Consistent marginals for the spin-(½, 1) XXZ chain

Each cell n ∈ ℤ has spins aₙ and bₙ of lengths ½ and 1 (ħ = 1), and

H = Σₙ [−(aˣₙbˣₙ + aʸₙbʸₙ) − (bˣₙaˣₙ₊₁ + bʸₙaʸₙ₊₁) − 0.5 (aᶻₙbᶻₙ + bᶻₙaᶻₙ₊₁)].

Bound the ground-state energy per cell, e, by requiring a cluster's density matrix to look translation invariant.

Gaps and percentages come from the printed, rounded numbers, unless stated otherwise.

On the consecutive sites b₁, a₂, b₂, a₃, b₃ (written b₁…b₃), sharing each term equally among its copies gives

K = −(1/2) (aˣ₂bˣ₂ + aʸ₂bʸ₂ + aˣ₃bˣ₃ + aʸ₃bʸ₃ + bˣ₁aˣ₂ + bʸ₁aʸ₂ + bˣ₂aˣ₃ + bʸ₂aʸ₃) − (1/4) (aᶻ₂bᶻ₂ + aᶻ₃bᶻ₃ + bᶻ₁aᶻ₂ + bᶻ₂aᶻ₃),

whose translates add up to H. The lowest sectors of K begin at −1.089785 for total Sᶻ = 0 (26 states), −1.060 for ±1 (22) and −0.966 for ±2 (13). So e ≥ −1.08979 (bounds are verified and rounded outwards). Averaged over translations, the true state has the same reduced density matrix (marginal) on b₁a₂b₂ and b₂a₃b₃, and minimizing ⟨K⟩ under that condition raises the bound to −1.08480. To see what matters, each row below requires one more operator to have the same mean on all its copies in the cluster. Each was picked for its gain and simplicity, from up to 13 tried at that step.

operator | copies' means in the previous optimal density matrix | e ≥ | part of the full gain so far | lost if only this row is dropped (from unrounded values)
aˣₙbˣₙ + aʸₙbʸₙ | 0.574, 0.619 | −1.08705 | 55% | 3%
(bᶻₙ)² | 0.392, 0.443, 0.368 | −1.08502 | 96% | 37%
bˣₙaˣₙ₊₁ + bʸₙaʸₙ₊₁ | 0.591, 0.585 | −1.08485 | 99% | 3%

The multipliers of these conditions add terms that cancel between translates. Rounded, they give the certificate

K′ = −0.56 (aˣ₂bˣ₂ + aʸ₂bʸ₂) − 0.44 (aˣ₃bˣ₃ + aʸ₃bʸ₃) − 0.44 (bˣ₁aˣ₂ + bʸ₁aʸ₂) − 0.56 (bˣ₂aˣ₃ + bʸ₂aʸ₃) − 0.25 aᶻ₂bᶻ₂ − 0.25 aᶻ₃bᶻ₃ − 0.25 bᶻ₁aᶻ₂ − 0.25 bᶻ₂aᶻ₃ − 0.02 (bᶻ₁)² + 0.04 (bᶻ₂)² − 0.02 (bᶻ₃)².

The lowest sectors of K′ begin at −1.08508 for total Sᶻ = 0, −1.062 for ±1 and −0.985 for ±2. So e ≥ −1.08508. The last row's −1.08485 uses the multipliers before rounding, and the full −1.08480 uses all the conditions, in separate certificates.

On a₁…b₃, equal shares give −1.08404, and equal marginals on a₁…b₂ and a₂…b₃ give −1.07556.

operator | copies' means in the previous optimal density matrix | e ≥ | part of the full gain so far | lost if only this row is dropped (from unrounded values)
aˣₙbˣₙ + aʸₙbʸₙ | 0.64, 0.54, 0.59 | −1.07636 | 91% | 17%
aᶻₙbᶻₙ | −0.088, −0.094, −0.089 | −1.07594 | 96% | 3%
(bᶻₙ)² | 0.429, 0.441, 0.411 | −1.07569 | 98% | 3%

Rounded, the multipliers of these conditions give

K″ = −0.1 (aˣ₁bˣ₁ + aʸ₁bʸ₁) − 0.6 (aˣ₂bˣ₂ + aʸ₂bʸ₂) − 0.3 (aˣ₃bˣ₃ + aʸ₃bʸ₃) − 0.5 (bˣ₁aˣ₂ + bʸ₁aʸ₂) − 0.5 (bˣ₂aˣ₃ + bʸ₂aʸ₃) − 0.05 aᶻ₁bᶻ₁ − 0.3 aᶻ₂bᶻ₂ − 0.15 aᶻ₃bᶻ₃ − 0.25 bᶻ₁aᶻ₂ − 0.25 bᶻ₂aᶻ₃.

The multiplier of (bᶻₙ)² rounds to zero. The lowest sectors of K″ begin at −1.075984 for total Sᶻ = ±½, −1.039 for ±3/2 and −0.952 for ±5/2. So e ≥ −1.07599. The last row's −1.07569 uses the multipliers before rounding, and the full −1.07556 uses all the conditions, in separate certificates.

Matrix-product states of bond dimension χ give e ≤ −1.052 (χ = 2), −1.056 (χ = 4) and −1.057 (χ = 8 to 32). The best product state found has −1.0000, so the correlation energy is about 0.0570. The table's three lower bounds impose no condition, equal means for the terms of H, and equal marginals. The gap from the third to −1.057 is given relative to the correlation energy.

best cluster tried of each length | states | no condition | terms of H | marginals | gap | time
b₁a₂b₂ | 18 | −1.107 | −1.107 | −1.107 | 88% | 0.04 s
a₁…b₂ | 36 | −1.112 | −1.107 | −1.107 | 88% | 0.06 s
b₁…b₃ | 108 | −1.08979 | −1.086 | −1.08480 | 49% | 0.1 s
a₁…b₃ | 216 | −1.08404 | −1.0759 | −1.07556 | 33% | 0.2 s
b₁…b₄ | 648 | −1.075 | −1.071 | −1.071 | 25% | 1 s

Hence −1.071 ≤ e ≤ −1.057. The lower bound comes from the marginals on b₁…b₄, by a separate certificate that is not printed. On b₁…b₄, operators outside H add nothing to the digits of −1.071.

uncertified mean | optimum on 5 spins | on 7 | trial state
aˣₙbˣₙ + aʸₙbʸₙ | 0.591 | 0.580 | 0.570
bˣₙaˣₙ₊₁ + bʸₙaʸₙ₊₁ | 0.591 | 0.580 | 0.570
aᶻₙbᶻₙ | −0.098 | −0.089 | −0.083
bᶻₙaᶻₙ₊₁ | −0.098 | −0.089 | −0.083
(bᶻₙ)² | 0.422 | 0.436 | 0.444

The optimum has entropy under 0.01 bits on b₁…b₃ but 1.55 on b₁a₂b₂, a drop that no translation-invariant state can have. On b₁…b₄ the drop is 0.71 bits.

With coefficient g on O = aᶻₙbᶻₙ + bᶻₙaᶻₙ₊₁, equal marginals within a₁…b₃ and freshly optimized trial states with χ ≤ 16 give:

g | e ≥ | e ≤ | product state | gap | ⟨O⟩ at the optimum | in the trial state
−0.25 | −1.126 | −1.103 | −1.000 | 22% | −0.212 | −0.200
−0.5 | −1.07556 | −1.057 | −1.0000 | 33% | −0.185 | −0.166
−0.75 | −1.034 | −1.021 | −1.000 | 62% | −0.153 | −0.123
−1 | −1.000001 | −0.999999 | −1.000000 | too little correlation energy | 0.333 | 1.000
−1.5 | −1.500001 | −1.499999 | −1.500000 | too little correlation energy | 1.000 | 1.000